Branching on symmetry in a 2-RDM bound: 6 electrons in 6 orbitals of the singlet [NH2][Ga]

The singlet GaH₂N (SMILES [NH2][Ga]). It lies in the yz plane. Bond lengths in Å: N–Ga 1.88. We keep 6 electrons in 6 atom-centred combinations of RHF/def2-SVP orbitals, and freeze the other 34. They are 1 = sp(N→Ga), 2 = sp(Ga→N), 3 = s(Ga), 4 = px(N), 5 = py(Ga), 6 = px(Ga).

H = Σ h_pq E_pq + ½ Σ (pq|rs)(E_pq E_rs − δ_qr E_ps), where E_pq = a_p†a_q + b_p†b_q, and a and b annihilate up and down electrons. Our bounds are for this finite model, defined by these rounded integrals, with h_pq = h_qp, (pq|rs) = (qp|rs) = (rs|pq) and all others zero. All energies are in millihartree.
h11 = −2915, h22 = −1701, h33 = −1705, h44 = −2445, h55 = −1491, h66 = −1497, h12 = −347, h13 = −30, h23 = −245, h46 = −62
(11|11) = 866, (11|22) = 360, (11|33) = 239, (11|44) = 641, (11|55) = 261, (11|66) = 262, (22|22) = 353, (22|33) = 312, (22|44) = 298, (22|55) = 296, (22|66) = 299, (33|33) = 376, (33|44) = 207, (33|55) = 318, (33|66) = 316, (44|44) = 650, (44|55) = 228, (44|66) = 234, (55|55) = 318, (55|66) = 281, (66|66) = 318
(12|12) = 14, (13|13) = 2, (14|14) = 78, (15|15) = 2, (16|16) = 1, (23|23) = 45, (24|24) = 9, (25|25) = 25, (26|26) = 29, (34|34) = 1, (35|35) = 67, (36|36) = 64, (45|45) = 1, (46|46) = 4, (56|56) = 18
(11|12) = 20, (11|13) = −17, (11|23) = 62, (11|46) = −3, (22|12) = 23, (22|13) = 2, (22|23) = 34, (22|46) = 4, (33|13) = 6, (33|23) = −16, (33|46) = −7, (44|12) = 13, (44|13) = −15, (44|23) = 48, (44|46) = −5, (55|12) = 7, (55|13) = −1, (55|23) = 16, (55|46) = −2, (66|12) = 8, (66|23) = 19, (66|46) = −2
(12|13) = 1, (12|23) = 13, (12|46) = 5, (13|23) = −6, (14|16) = −1, (14|24) = 12, (14|26) = 14, (14|34) = −2, (14|36) = 10, (15|25) = −2, (15|35) = −4, (16|24) = 1, (16|26) = −1, (16|36) = −3, (23|46) = 6, (24|26) = 10, (24|36) = 10, (25|35) = 18, (26|34) = 1, (26|36) = 21, (34|36) = −5, (45|56) = −1

We want a narrow window on the energy E of the lowest singlet. Does symmetry help more than further positivity conditions? The variational 2-RDM (two-electron reduced density matrix) lower bound, or bootstrap, is a semidefinite program. Its unknowns are the one- and two-body moments (expectation values), and it minimizes ⟨H⟩ under conditions that the true state meets. The moments that it finds, the minimizer, need not be those of any state. They can be taken real, and averaged over spin rotations and the changes of orbitals' signs that leave H unchanged. We start with the sum rules ⟨N⟩ = 6, ⟨E_pq N⟩ = 6⟨E_pq⟩ and ⟨S²⟩ = 0, and with ⟨O†O⟩ ≥ 0 for every O that removes two electrons (the P condition), adds two (Q) or moves one (G). Our plan from the start is to branch on a symmetry. In the first step we compare that with some cheap conditions, and then we set a target for the gap. At each later step we try further conditions, going on to larger ones, up to a limit, if none gains much. We shortlist them by their results, and from that list keep the cheapest that meets the target, or else the cheapest that gains at least half as much as the best.

For orbital 1, say, α1 = a1†a1, β1 = b1†b1, α1′ = 1 − α1, n1 = E11, m1 = 2 − n1, S1 is its spin, and s1 and d1 project on single and double occupation. A configuration lists the number of electrons in each orbital. The upper bound comes from a trial state, here the lowest singlet eigenvector, at −8529.940. Its main configurations, with their weights rounded down, are 202200 38.2%, 112200 31.4%, 202101 16.8%, 112101 6.8%, 022200 3.1%, 200220 0.53%. Numbers are computed in floating point unless they are called proved. Proved bounds are rounded outwards. Unproved energies and gains can be off by 1 in their last digit, as we round them so that they add up. Working uses the printed numbers, an expectation value given without working uses the unrounded moments, and a 0 may be a small number rounded.

Step 1. P, Q and G give −8533.783, which leaves a gap of 3.843. We show a few of the moments, rounded, in units of 10⁻⁴. We mostly pick ones that differ a lot from the trial state's, or that a test below depends on.
moment | meaning | trial state | minimizer
m3m4 | holes in s(Ga) times holes in px(N) | 122 | 442
m3n5 | holes in s(Ga) times electrons in py(Ga) | 605 | 780
m3n6 | holes in s(Ga) times electrons in px(Ga) | 460 | 629
m4n5 | holes in px(N) times electrons in py(Ga) | 89 | 290
S2·S4 | spin correlation of sp(Ga→N) and px(N) | −45 | −110
E64 | an electron from px(N) to px(Ga) | 6359 | 6405
E63E24 | electrons from s(Ga) to px(Ga) and from px(N) to sp(Ga→N) | −603 | −1137
Against the trial state, the minimizer changes the terms of H that move no electrons by −1.42. Among the others, it saves most on moving two electrons from s(Ga) and px(N) to sp(Ga→N) and px(Ga) (−1.25), then an electron from px(N) to px(Ga) (−1.12), then a pair from s(Ga) to py(Ga) (−0.97).

To find the numbered tests, we scan thousands of simple inequalities at the minimizer, and pick a few that it breaks, favouring short ones with a large estimated gain.

(1) X = α5 + α6 − α3′ takes integer values, so X(X − 1) ≥ 0.
⟨½X(X − 1)⟩ = ⟨α3′ − α3′α5 − α3′α6 + α5α6⟩ = 287 − 195 − 159 + 56 = −11, which is impossible. The trial state gives 13.9.

Erdahl's T1 condition is ⟨O†O + OO†⟩ ≥ 0 for any sum O of products of three annihilators. The three-body terms cancel. T2 is like T1, but for products of a creator followed by two annihilators. T2′ extends T2 by letting each of its two squares add its own single annihilators, on any of the same orbitals, to O. Braces limit O to some orbitals. Three sets in braces give the orbitals for each of O's three factors. Doublet or quartet limits O to that spin. We can ask that a few orbitals have a positive reduced density matrix, with only the electron numbers and spins that the other orbitals can complete. Its higher moments are new unknowns, shared with any other condition on those orbitals.
A condition's cost is its number of Lagrange multipliers: one for an equation or inequality, and r(r + 1)/2 for each spin block with r rows, which makes 2034 for P, Q and G. Its least eigenvalue is that of its matrix at the current minimizer, in the moments' units, with a row for each distinct product of operators. Its gain is the rise in the bound when we add it and solve again. A density matrix has a row for each allowed state. Higher moments are chosen to make the least eigenvalue as large as possible, even where kept conditions share them.
To search for good orbitals for a type of condition, we estimate the gains of many choices, solve with up to three of the most promising, and list the best. Other candidates may just take the orbitals of a numbered test. In all we solve with 12 conditions, and list 6.
condition | cost | least eigenvalue | gain
(1) for every choice of orbitals | 20 | – | 0.154
T1 on {3,5,6} | 37 | −11 | 0.131
T2 on {3,6}†{4}{3,6} | 46 | −34 | 0.243
T2′ on {4,5} | 81 | −6.1 | 0.009
density matrix of {3,5,6} | 105 | −1.1 | 0.146
quartet T1 | 210 | −25 | 0.368

Now consider symmetry. Every term of H changes the number of electrons in {5}, {4,6} or {1,2,3} by an even amount, so an eigenstate can be taken to have a definite parity there, which is that of the number of singly occupied orbitals.
{5} is even in the trial state, which requires −s5 = 0. The minimizer has ⟨−s5⟩ = −23, which shows that it mixes in the other parity.
{4,6} is even in the trial state, which requires −s4 + s6 = 0. The minimizer has ⟨−s4 + s6⟩ = −2664 + 2571 = −93, which shows that it mixes in the other parity.
{1,2,3} is even in the trial state, which requires four inequalities. The minimizer does worst on s1 − s2 + s3 ≥ 0, with ⟨s1 − s2 + s3⟩ = 4001 − 4007 + 21 = 15, which passes this test.

We can add the density matrix of such a set with both parities, or branch: solve once with only its even states and once with only its odd ones, and take the lower of the two bounds.
orbitals | both parities | even | odd | gain
{5} | −8533.783 | −8533.593 | −8349.219 | 0.190
{4,6} | −8533.781 | −8533.486 | −8357.556 | 0.297
{1,2,3} | −8533.018 | −8532.938 | −8280.019 | 0.845
As planned, we branch. Going by the table, we pick {1,2,3}, which gains more than the best of the conditions above, though we put a low cap on their cost. The density matrix with both parities already gives 0.765 of that gain. Adding all of T1 instead would gain 2.765 at a cost of 2695. The odd branch is already above the trial state, so only the even one needs more work, and its gap is 2.998. We set a target of 0.7. From now on, a density matrix keeps only the states that can occur in that branch.

Step 2.
moment | meaning | trial state | minimizer
d5 | py(Ga) doubly occupied | 152 | 195
m3m4 | holes in s(Ga) times holes in px(N) | 122 | 428
n5n6 | electrons in py(Ga) times electrons in px(Ga) | 89 | 293
S4·S5 | spin correlation of px(N) and py(Ga) | 0 | −31
E63E24 | electrons from s(Ga) to px(Ga) and from px(N) to sp(Ga→N) | −603 | −988

(2) W = S4·S5 − S2·S5 vanishes unless py(Ga) has an unpaired electron. If only orbital 4 has one too, W ≥ −¾, and if only 2 has, W ≥ −¼. If both have, W is 0 in the quartet and ±½√3 in the doublets. So, rounding down, W ≥ −⅞ s5.
⟨⅞ s5 + S4·S5 − S2·S5⟩ = ⅞(19) + (−31) − 12 ≈ −26.4, which is impossible. The trial state gives 0.

(3) The spin of py(Ga) can't pair fully with sp(N→Ga) and px(N) at once. They have spin j ≤ 1, and its product with a spin ½ is at least −(j + 1)/2. So S5·(S1 + S4) ≥ −s5.
⟨s5 + S1·S5 + S4·S5⟩ = 19 + (−4) + (−31) = −16, which is impossible. The trial state gives 0.

We solve with 15 conditions, and list 8.
condition | cost | least eigenvalue | gain
(3) alone | 1 | – | 0.030
quartet T2 on {4,5,6} | 45 | −49 | 0.554
T1 on {5}{2,3}{4,6} | 46 | −38 | 0.470
density matrix of {2,4,5} | 104 | −1.1 | 0.077
(2) for every choice of orbitals | 120 | – | 0.076
quartet T1 | 210 | −14 | 0.297
T2 on {2,3,6}†{4}{2,3,4,6} | 276 | −54 | 0.488
density matrix of {2,3,4,6} | 708 | −2.4 | 1.808
We keep the density matrix of {2,3,4,6}, and the gap falls to 1.190.

Step 3.
moment | meaning | trial state | minimizer
d5 | py(Ga) doubly occupied | 152 | 163
m3m4 | holes in s(Ga) times holes in px(N) | 122 | 208
S2·S4 | spin correlation of sp(Ga→N) and px(N) | −45 | −65
S4·S5 | spin correlation of px(N) and py(Ga) | 0 | −13
E53² | a pair from s(Ga) to py(Ga) | −2418 | −2495

(4) W = 2 S4·S5 + S5·S6 vanishes unless py(Ga) has an unpaired electron. If only orbital 4 has one too, W ≥ −3/2, and if only 6 has, W ≥ −¾. If both have, W is ¾ in the quartet and −¾ ± ½√3 in the doublets. So, rounding down, W ≥ −(13/8) s5.
⟨(13/8) s5 + 2 S4·S5 + S5·S6⟩ = (13/8)(11) + 2(−13) + (−3) ≈ −11.1, which is impossible. The trial state gives 0.

(5) The spin of px(N) can couple to py(Ga) only while that holds one electron, and S4·S5 is −¾ in a singlet and ¼ in a triplet. So S4·S5 ≥ −¾ s5.
⟨¾ s5 + S4·S5⟩ = ¾(11) + (−13) = −4.75, which is impossible. The trial state gives 0.

We solve with 27 conditions, and list 12. From a long list like this one we also drop some at random, but never the best of all.
condition | cost | least eigenvalue | gain
(5) alone | 1 | – | 0.023
(4) alone | 1 | – | 0.047
(5) for every choice of orbitals | 30 | – | 0.023
quartet T2 on {4,5,6} | 45 | −3.5 | 0.056
quartet T1 on {1,2,3,4,6} | 55 | −6.3 | 0.118
density matrix of {4,5,6} | 56 | −1.9 | 0.157
T2′ on {5,6}†{4}{5,6} | 115 | −3.5 | 0.053
(4) for every choice of orbitals | 120 | – | 0.047
T1 on {4,6}{1,2,3}{1,2,3} | 192 | −13 | 0.210
density matrix of {1,2,3,4} | 245 | −1.4 | 1.008
quartet T2 on {3,4,5,6} | 300 | −3.5 | 0.069
T2 on {2,3,6}†{1,2}{2,4,6} | 681 | −7.8 | 0.067
We keep the density matrix of {1,2,3,4}, and the gap falls to 0.182.

That meets the target. Without branching, the same additions and the density matrix of {1,2,3} with both parities would leave 0.204. For comparison, the even branch would leave 0.867 with all of T1 at a cost of 2695, or 0.055 with all of T2′ at a cost of 30201.

For the conditions that we kept, the Lagrange multipliers write H as a constant plus terms with nonnegative expectation values (a sum-of-squares certificate, too long to print). Rounding them and the trial state, checking in exact arithmetic and rounding the result outwards proves that the odd branch is at least −8280.019, and that −8530.122 ≤ E ≤ −8529.939.
Evaluating the certificate in the trial state shows where the remaining gap is, rounded so as to add up: 0.024 in P, 0.024 in Q, 0.096 in G, 0.001 in the density matrix of {1,2,3}, 0.028 in the density matrix of {2,3,4,6} and 0.009 in the density matrix of {1,2,3,4}.